Exactly solvable pieces for the SU(4) Heisenberg model on the pyrochlore lattice

SU(4) spins, each with four colours, sit on the infinite pyrochlore lattice (corner-sharing tetrahedra). Its 3D cell has four sites (A1 to A4), and A2(0,0,−1) is A2 shifted by (0,0,−1) cells. Each cell's twelve bonds are equivalent, with J = 1: A1–A2, A1–A2(0,0,−1), A1–A3, A1–A3(1,0,0), A1–A4, A1–A4(0,1,0), A2–A3, A2–A3(1,0,1), A2–A4, A2–A4(0,1,1), A3–A4, A3–A4(−1,1,0).
H = Σ J Pᵢⱼ counts each bond once, and Pᵢⱼ swaps two sites' colours. Bound the ground-state energy per site, e.

Decimal bounds are rounded outwards (lower ones down, upper ones up). Gaps and percentages come from the printed numbers.

Let p be the mean of ⟨P⟩ over the bonds. There are 3 bonds per site, so e = 3p. An operator inequality on a small piece, averaged over its symmetry copies, constrains p in any state. Minimizing e under such constraints gives a lower bound. A piece's sites are numbered as listed. The sum C of all swaps within a set equals Σ (column − row) over the boxes of its Young diagram, which has at most four rows, and subsets' diagrams combine by the Littlewood–Richardson rule. Diagrams are given by row lengths, in the order of the C terms.

Single bonds allow −1 ≤ p ≤ 1, so e ≥ −3, with the optimum p = −1.

Stars.
(a) On the six-arm star {A1, A2, A3, A4, A2(0,0,−1), A3(1,0,0), A4(0,1,0)}, P₁₂+P₁₃+P₁₄+P₁₅+P₁₆+P₁₇ = C(1…7) − C(2…7) has minimum −3, at [2³,1] [2³] (C = −6, −3), [3,2,1,1] [3,2,1] (C = −3, 0) and [4,1³] [4,1,1] (C = 0, 3), and next −2. Its six bonds give 6p ≥ −3, which the last optimum's −6 violates.
By (a), e = (1/2)(6p) ≥ −3/2, now at p = −1/2.

Simplices gain nothing, as p = −1/2 still satisfies the one inequality kept for these pieces: 3p ≥ −3, from equal weights on the triangle {A1, A2, A4}.

Complete multipartite pieces gain nothing, as p = −1/2 still satisfies the one inequality kept for these pieces: 4p ≥ −4, from equal weights on the square {A1, A2, A3, A4} (opposite corners first).

Pieces with weighted inner bonds gain nothing, as p = −1/2 still satisfies both inequalities kept for these pieces: −3p ≥ −3, from weights 1 (2–3) and −2 (1–2, 1–3) on the triangle {A1, A2, A3}; and 3p ≥ −3, from weights 2 (1–2, 1–3) and −1 (2–3) on the triangle {A1, A2, A3}.

Trial states give upper bounds.
A group of n sites, antisymmetrized in n colours, has P = −1 inside. Between groups of n and m sites with s colours in common, ⟨P⟩ = s/(nm).
Colour {A1, A2, A4} with 1,2,3, {A3, A2(−1,0,−1), A4(−1,1,0)} with 2,3,4, {A1(0,0,1), A3(1,0,1), A4(0,1,1)} with 1,3,4 and {A2(0,0,1), A1(0,0,2), A3(1,0,2)} with 1,2,4, and repeat by (1,0,0), (1,−1,1) and (0,1,2). Then p = (12 × (−1) + 22 × 2/9 + 2 × 1/3)/36 = −29/162, so e ≤ −29/54 < −0.5370.
Colour {A1, A2, A3, A4} with 1,2,3,4, and repeat in every cell. Then p = (6 × (−1) + 6 × 1/4)/12 = −3/8, so e ≤ −9/8 = −1.125.
Random colours have e = 3/4, and the second state gains 15/8 on that.

Each row keeps the pieces above it, except in the last column. Gaps run from the exact fractions above to the −9/8 of the second state, relative to that gain.
pieces added | inequalities kept for these pieces (the strongest for each left side) | e ≥ | gap | e ≥ from these and single bonds
single bonds | 2 | −3.0000 | 100% | −3.0000
stars | 1 | −1.5000 | 20% | −1.5000
simplices | 1 | −1.5000 | 20% | −3.0000
complete multipartite pieces | 1 | −1.5000 | 20% | −3.0000
pieces with weighted inner bonds | 2 | −1.5000 | 20% | −3.0000

So −1.5000 ≤ e ≤ −1.1250.

With unweighted pieces alone, the bound depends on the number of colours as follows:
colours | inequalities that decide | e ≥
3 | 6p ≥ −2 (six-arm star) | −1
4 | 6p ≥ −3 (six-arm star) | −3/2
5 | 6p ≥ −4 (six-arm star) | −2
6 | 6p ≥ −5 (six-arm star) | −5/2
8 | p ≥ −1 (bond) | −3